Building the Kantorovich potential of three electrons on 8 sites of a face-centred cubic lattice

A finite lattice model has three electrons, at most one per site. With coordinates in units of 1/√2, the sites are A (2,0,0), B (1,1,0), C (1,0,1), D (3,0,1), E (0,1,1), F (2,1,1), G (0,0,2), H (1,1,2). The Coulomb pair energy 100/r is rounded to w = 100, 71, 58, 50, 45 at squared distances r² = 1, 2, 3, 4, 5. The mean occupations are ρ = A 0.45, B 0.1, C 0.35, D 0.4, E 0.5, F 0.45, G 0.3, H 0.45. A plan is a mixture of configurations (lists of occupied sites) with these means, and V is the least mean repulsion of any plan. No quantum state with these occupations has less.

The pair energies are
    B   C   D   E   F   G   H
A 100 100 100  58 100  50  58
B     100  58 100 100  58  71
C          71 100 100 100 100
D              45 100  45  58
E                  71 100 100
F                      58 100
G                         100

Given any potential u on the sites, call a configuration's repulsion minus its sum of u its net energy. If c is the lowest of the 56 net energies, averaging gives V ≥ c + Σ u_i ρ_i. Start from the Hartree potential Σ_{j≠i} w_ij ρ_j, rounded: u = A 200, B 248, C 253, D 183, E 196, F 228, G 202, H 216. The lowest is BDG, with c = 161 − 248 − 183 − 202 = −472, so V ≥ −472 + 634.95 = 162.95.

If every lowest configuration has at most k electrons in a set S, but ρ(S) > k, raising u on S by δ gains δ(ρ(S) − k), until a fuller configuration ties. Each step scans many sets for an S with a large gain. It lists the configurations that are lowest, then one that ties with them soonest and its present net energy.
1. S = ACDEFGH has ρ = 2.9 but gets 2 from BDG. CFG has 3 there, at 258 − 253 − 228 − 202 = −425, so δ = 47. Now u = (247, 248, 300, 230, 243, 275, 249, 263), c = −566, V ≥ 205.25.
2. S = EFH has ρ = 1.4 but gets at most 1 from BDG, CFG. CEF has 2 there, at 271 − 300 − 243 − 275 = −547, so δ = 19. Now u = (247, 248, 300, 230, 262, 294, 249, 282), c = −585, V ≥ 212.85.
3. S = ABDE has ρ = 1.45 but gets at most 1 from CEF, CFG. CDE has 2 there, at 216 − 300 − 230 − 262 = −576, so δ = 9. Now u = (256, 257, 300, 239, 271, 294, 249, 282), c = −594, V ≥ 216.9.
4. S = BG has ρ = 0.4 but gets none from CDE, CEF. AFG has 1 there, at 208 − 256 − 294 − 249 = −591, so δ = 3. Now u = (256, 260, 300, 239, 271, 294, 252, 282), c = −594, V ≥ 218.1.
5. S = DEFGH has ρ = 2.1 but gets 2 from AFG, BDH, CDE, CEF. DEH has 3 there, at 203 − 239 − 271 − 282 = −589, so δ = 5. Now u = (256, 260, 300, 244, 276, 299, 257, 287), c = −604, V ≥ 218.6.
6. S = ACH has ρ = 1.25 but gets 1 from AFG, BDH, CDE, CEF, DEH. AEH has 2 there, at 216 − 256 − 276 − 287 = −603, so δ = 1. Now u = (257, 260, 301, 244, 276, 299, 257, 288), c = −605, V ≥ 218.85.
7. S = CGH has ρ = 1.1 but gets 1 from AEH, AFG, BDH, CDE, CEF, DEH. CDH has 2 there, at 229 − 301 − 244 − 288 = −604, so δ = 1. Now u = (257, 260, 302, 244, 276, 299, 258, 289), c = −606, V ≥ 218.95.

The lowest configurations can now be mixed into ρ, and such a plan attains the bound:
probability | configuration | repulsion | sum of u
0.3 | AFG | 100 + 50 + 58 = 208 | 814
0.15 | AEH | 58 + 58 + 100 = 216 | 822
0.15 | CEF | 100 + 100 + 71 = 271 | 877
0.1 | BDH | 58 + 71 + 58 = 187 | 793
0.1 | CDE | 71 + 100 + 45 = 216 | 822
0.1 | CDH | 71 + 100 + 58 = 229 | 835
0.1 | DEH | 45 + 58 + 100 = 203 | 809
Hence V = 0.3·208 + 0.15·216 + 0.15·271 + 0.1·187 + 0.1·216 + 0.1·229 + 0.1·203 = 218.95, which is 98.69 below the mean field, Σ_{i<j} w_ij ρ_i ρ_j ≈ 317.64. Relative to that 98.69, the gap was 57% initially, 6.2% after step 2, 0.86% after step 4 and 0.10% after step 6.